Lower bounds from spin-reflection positivity for a 12-site piece of the triangular lattice in the attractive Hubbard model

The sites, with one orbital each, lie on a triangular grid:

   1
 2   3   4   5   6
       7   8   9
        10  11
          12

The 21 nearest-neighbour bonds are 1–2–3–4–5–6, 7–8–9, 10–11–12, 1–3, 3–7, 4–7, 4–8, 5–8, 5–9, 6–9, 7–10, 8–10, 8–11, 9–11 and 10–12. The Hamiltonian is H = −t Σ hᵢⱼ + U Σ nᵢ↑nᵢ↓, where hᵢⱼ = Σσ (c†ᵢσ cⱼσ + h.c.) hops along a bond. Here t = 1 and U = −4, so energies are in units of t.

E(N) is the lowest energy of this finite lattice model with N electrons. We certify E(12) and its even neighbours.

Bounds are rounded outwards (lower ones down, upper ones up), unless marked ≈. Differences and percentages come from the printed numbers.

Every multiplet of 12 electrons has a state with six of each spin. Its amplitudes form a 924×924 matrix W, indexed by the up and down occupations a and b. H acts as L(W) = TW + WT + D∘W, where T is the one-body operator for six spinless fermions, ∘ multiplies entries and D(a, b) = −4a·b. So D is minus a Gram matrix.

Replacing a Hermitian W by |W| can't raise that term and changes no other, so some lowest state has W₀ ⪰ 0 (Lieb). If W ≻ 0 and L(W) ⪰ eW, then E(12) tr(W₀W) = tr(W₀L(W)) ≥ e tr(W₀W). This matrix form of Barta's bound needs only 924×924 factorizations for 853,776 amplitudes. The one-electron levels are −4.022, −2.375, −1.879, −1.211, 0.144, 0.347, 0.676, 1, 1.532, 1.720, 2 and 2.069. W = 1 has L(W) = 2T − 24, so the lowest six give e ≈ 2×(−8.996) − 24 = −41.992. The best determinant found gives −31.78454 and a converged Lanczos vector −33.59634. Errors below are measured from the latter, as shares of the correlation energy between the two, 1.81180.

The matrix exp(−βT) is a number-projected BCS state, and multiplying its entries by exp(−gD), a Gutzwiller factor, keeps it positive. With tr W² = 1 and δ = 10⁻⁷ added to the diagonal, the largest e and the Rayleigh quotient bracket E(12) (a dash is below −100):

β | g = 0 | g = 0.05 | g = 0.1 | g = 0.2 | g = 0.3
0.3 | [−35.6, −32.0] | [−36.3, −31.4] | [−37.0, −30.6] | [−38.2, −29.0] | [−39.2, −27.5]
0.5 | [−71, −32.80] | [−34.7, −32.83] | [−35.3, −32.4] | [−36.7, −30.9] | [−38.0, −29.2]
0.7 | [–, −32.60] | [−47, −33.12] | [−34.42, −33.13] | [−35.8, −32.0] | [−37.2, −30.2]
1.5 | [–, −31.4] | [−77, −32.5] | [−45, −33.21] | [−37.2, −33.05] | [−36.6, −31.6]
3 | [–, −30.8] | [−90, −32.1] | [−79, −32.89] | [−78, −33.08] | [−78, −31.8]
10 | [–, −30.7] | [–, −31.9] | [–, −32.72] | [–, −32.98] | [–, −31.8]

The best lower bound here, at β = 0.7 and g = 0.1, errs by 45%, and the best upper bound, at β = 1.5 and g = 0.1, by 21%. The latter state's own lower bound is worse than that of W = 1. Lanczos vectors grown from W = 1 needn't be positive, so δ is tuned for their lower bounds.

steps | least eigenvalue of W | δ | E(12) ≥ | error | E(12) ≤ | error
4 | −0.02 | 0.03 | −36.32 | 150% | −32.301 | 71%
8 | −0.004 | 0.03 | −35.21 | 89% | −33.364 | 13%
12 | −0.004 | 0.1 | −36.97 | 186% | −33.510 | 4.8%
16 | −0.002 | 0.03 | −38.19 | 254% | −33.568 | 1.6%
24 | −2×10⁻⁴ | 0.001 | −34.65 | 58% | −33.5952 | 0.063%
32 | 8×10⁻⁶ | 3×10⁻⁴ | −33.74 | 7.9% | −33.59632 | 0.0011%

After 111 Lanczos steps, W's eigenvalues begin 0.713, 0.279, 0.223, 0.210 and 0.200. With δ = 10⁻⁹ it proves −33.59635 ≤ E(12) ≤ −33.59634, in 12 s. Other sectors go the same way.

N | size of W | free electrons | E(N) ≥ | E(N) ≤ | E(N) − E(N − 2)
6 | 220 | −16.552 | −21.3025 | −21.3024 | –
8 | 495 | −18.974 | −26.4623 | −26.4622 | [−5.1599, −5.1597]
10 | 792 | −18.686 | −30.1558 | −30.1557 | [−3.6936, −3.6934]
12 | 924 | −17.992 | −33.5964 | −33.5963 | [−3.4407, −3.4405]
14 | 792 | −16.640 | −36.6668 | −36.6667 | [−3.0705, −3.0703]
16 | 495 | −14.640 | −39.5801 | −39.5800 | [−2.9134, −2.9132]

So at N = 12 the next pair costs 0.3700 to 0.3704 more than the last, against 0.658 for free electrons.